Is there a complete gap above band 4 of a simple cubic lattice with space group P2₁3?

An atom in the infinite continuum has H = −∇² + V with

V = 0.8 [sin(x + y) + sin(x − y) + cyclic] + 0.6 [cos(2x + y) − cos(2x − y) + cyclic].

Lengths are in units of a/2π and energies of (2πħ/a)²/2m, for a cube of side a. Reciprocal vectors G = (h, j, l) have integer entries, and |G|² = h² + j² + l². Bound Δ = min E₅(k) − max E₄(k), over the whole Brillouin zone of the primitive cell. “+ cyclic” adds the two images, under x → y → z → x, of all the terms before it in its sum.

Bounds are rounded outwards (lower ones down, upper ones up), and squared distances are rounded up. Percentages and bounds on Δ come from the printed numbers, unless marked “before rounding” or “by slope”.

Term by term V ≥ −(0.8×6 + 0.6×6) = −8.4, and subdividing the cell proves V ≥ v = −5.09. Treated as separate oscillators (uncertified), the wells give Δ ≈ 2.8.

well at (in units of π) | per primitive cell | V | curvatures κ | quanta √(2κ) | lowest level
(0.28, 0.72, 1.28) | 4 | −5.08 | 5.03, 5.03, 8.33 | 3.17, 3.17, 4.08 | 0.13
(0.36, 0.36, 0.36) | 4 | −0.66 | 2.87, 2.87, 3.01 | 2.40, 2.40, 2.45 | 2.97

Symmetry and time reversal leave 1/24 of the zone, a polyhedron with corners Γ = (0, 0, 0), X = (1/2, 0, 0), M = (1/2, 1/2, 0), M′ = (1/2, 0, 1/2) and R = (1/2, 1/2, 1/2), where |k|² ≤ 3/4. Plane waves up to a cutoff give upper bounds. On the rest H(k) ≥ d(G) = (|G| − |k|max)² − 5.09. If every d exceeds 0.8, subtracting Σ V|G⟩⟨G|V/(d − 0.8) over them (Schur) gives a lower matrix, whose levels below 0.8 are lower bounds at every k. Where a coarse search puts the edges, the two matrices give:

G² up to | waves | least d | E₄ at (1/4, 0, 1/4) | E₅ at (1/4, 1/4, 1/4)
3 | 27 | (√4 − 0.866)² − 5.09 ≈ −3.8 | ≤ −0.12, no lower bound | ≤ 0.74, no lower bound
6 | 81 | (√8 − 0.866)² − 5.09 ≈ −1.2 | ≤ −0.51, no lower bound | ≤ 0.56, no lower bound
10 | 147 | (√11 − 0.866)² − 5.09 ≈ 0.9 | [−7.44, −0.62] | [−6.94, 0.49]
16 | 257 | (√17 − 0.866)² − 5.09 ≈ 5.5 | [−0.672, −0.657] | [0.4626, 0.4681]
22 | 461 | (√24 − 0.866)² − 5.09 ≈ 11.2 | [−0.66227, −0.66151] | [0.46588, 0.46629]

With 461 waves, the symmetry points and corners show that Δ ≤ 0.51 + 0.68 = 1.19:

k | levels for V = 0 | lower bands, roughly | E₄ | E₅
Γ | 0, 1 (×6) | −1.1, −0.7, −0.7 | [−0.73, −0.72] | [0.66, 0.67]
X | 1/4 (×2), 5/4 (×8) | −1.0, −1.0, −0.7 | [−0.68, −0.66] | [0.51, 0.52]
M | 1/2 (×4), 3/2 (×8) | −0.9, −0.9, −0.7 | [−0.74, −0.73] | [0.50, 0.51]
R | 3/4 (×8) | −0.8, −0.8, −0.8 | [−0.84, −0.83] | [0.56, 0.57]

In between, use that H(k) − |k|² is affine in k. Cut the domain into eight cells and freeze the four lowest states of each centre. Their top Ritz value is at least E₄ and convex in k, so the corners prove E₄ ≤ −0.53:

corners (worst 6 cells) | top Ritz value there
(1/4, 0, 1/4), X, M′, (1/4, 1/4, 1/4) | −0.63, −0.53, −0.62, −0.60
(1/4, 1/4, 0), X, M, (1/4, 1/4, 1/4) | −0.63, −0.54, −0.62, −0.61
(1/4, 1/4, 1/4), X, M, (1/2, 1/4, 1/4) | −0.61, −0.54, −0.62, −0.69
(1/4, 1/4, 1/4), X, M′, (1/2, 1/4, 1/4) | −0.61, −0.54, −0.62, −0.69
Γ, X, (1/4, 0, 1/4), (1/4, 1/4, 1/4) | −0.58, −0.54, −0.63, −0.59
Γ, X, (1/4, 1/4, 0), (1/4, 1/4, 1/4) | −0.58, −0.54, −0.63, −0.59

For E₅, cut the domain afresh, and in each cell add to the lower matrix a large multiple of the projector on the centre's four lowest states. That has rank four, so the least eigenvalue μ is still at most E₅. For any point c, μ − |k − c|² is concave in k, so its least value at the corners bounds the whole cell. With rounded entries this gives E₅ ≥ 0.35:

corners (worst 6 cells) | μ there | c | squared distance to c | least difference
(1/4, 0, 1/4), X, M′, (1/4, 1/4, 1/4) | 0.47, 0.43, 0.43, 0.43 | (0.44, 0.06, 0.25) | 0.04, 0.07, 0.07, 0.08 | 0.35
(1/4, 1/4, 0), X, M, (1/4, 1/4, 1/4) | 0.47, 0.42, 0.43, 0.43 | (0.44, 0.24, 0.06) | 0.04, 0.07, 0.08, 0.08 | 0.35
(1/4, 1/4, 1/4), X, M, (1/2, 1/4, 1/4) | 0.43, 0.43, 0.44, 0.47 | (0.43, 0.24, 0.07) | 0.07, 0.07, 0.08, 0.04 | 0.36
(1/4, 1/4, 1/4), X, M′, (1/2, 1/4, 1/4) | 0.43, 0.44, 0.44, 0.47 | (0.43, 0.07, 0.25) | 0.07, 0.08, 0.08, 0.04 | 0.36
Γ, X, (1/4, 1/4, 0), (1/4, 1/4, 1/4) | 0.57, 0.42, 0.47, 0.42 | (0.38, 0.12, 0.12) | 0.18, 0.05, 0.05, 0.06 | 0.36
(1/4, 1/4, 1/4), (1/2, 1/4, 1/4), M, R | 0.42, 0.47, 0.44, 0.47 | (0.4, 0.4, 0.22) | 0.05, 0.04, 0.07, 0.10 | 0.37

Conversely, E₄ ≥ −0.6599 at (1/4, 1/8, 1/8) and E₅ ≤ 0.4648 at (9/32, 9/32, 9/32), both found by the bisection below, so Δ ≤ 1.1247. The slack is the distance to that, as a share of its size. Now bisect the worst cell repeatedly, each half keeping its parent's bound if that is better. Here the corner values and distances aren't rounded. For comparison, the last column uses only that √(E + 5.09) has slope at most 1 in k, with at least as many cells.

cells | max E₄ ≤ | min E₅ ≥ | Δ ≥ | slack | time | Δ ≥, by slope
2 + 2 | −0.33 | 0.19 | 0.52 | 54% | 1.7 s | −3.02
8 + 8 | −0.53 | 0.36 | 0.89 | 21% | 7.4 s | −1.42
40 + 40 | −0.613 | 0.426 | 1.039 | 7.6% | 39 s | −0.50
200 + 200 | −0.648 | 0.463 | 1.111 | 1.2% | 180 s | 0.14
800 + 200 | −0.6562 | 0.4633 | 1.1195 | 0.46% | 260 s | 0.54

So 1.1195 ≤ Δ ≤ 1.1247, and the gap is complete. Before rounding, the cutoff's uncertainty in the two levels behind the upper bound makes up 22% of this interval. The cells that could still hold the edges are too spread out to locate them. The symmetry points and corners alone overestimate Δ by at least 0.5 + 0.66 − 1.125 = 0.035. The oscillator estimate is about 2.5 times the gap.

The same proof at other depths gives:

V scaled by | max E₄ | min E₅ | Δ
0.25 | [0.99, 1.00] | [0.79, 0.80] | [−0.21, −0.19]
0.5 | [0.54, 0.56] | [0.79, 0.80] | [0.23, 0.26]
0.75 | [−0.03, 0.00] | [0.67, 0.69] | [0.67, 0.72]
1 | [−0.6599, −0.6562] | [0.4633, 0.4648] | [1.1195, 1.1247]

The gap opens between 0.25 and 0.5 times this depth.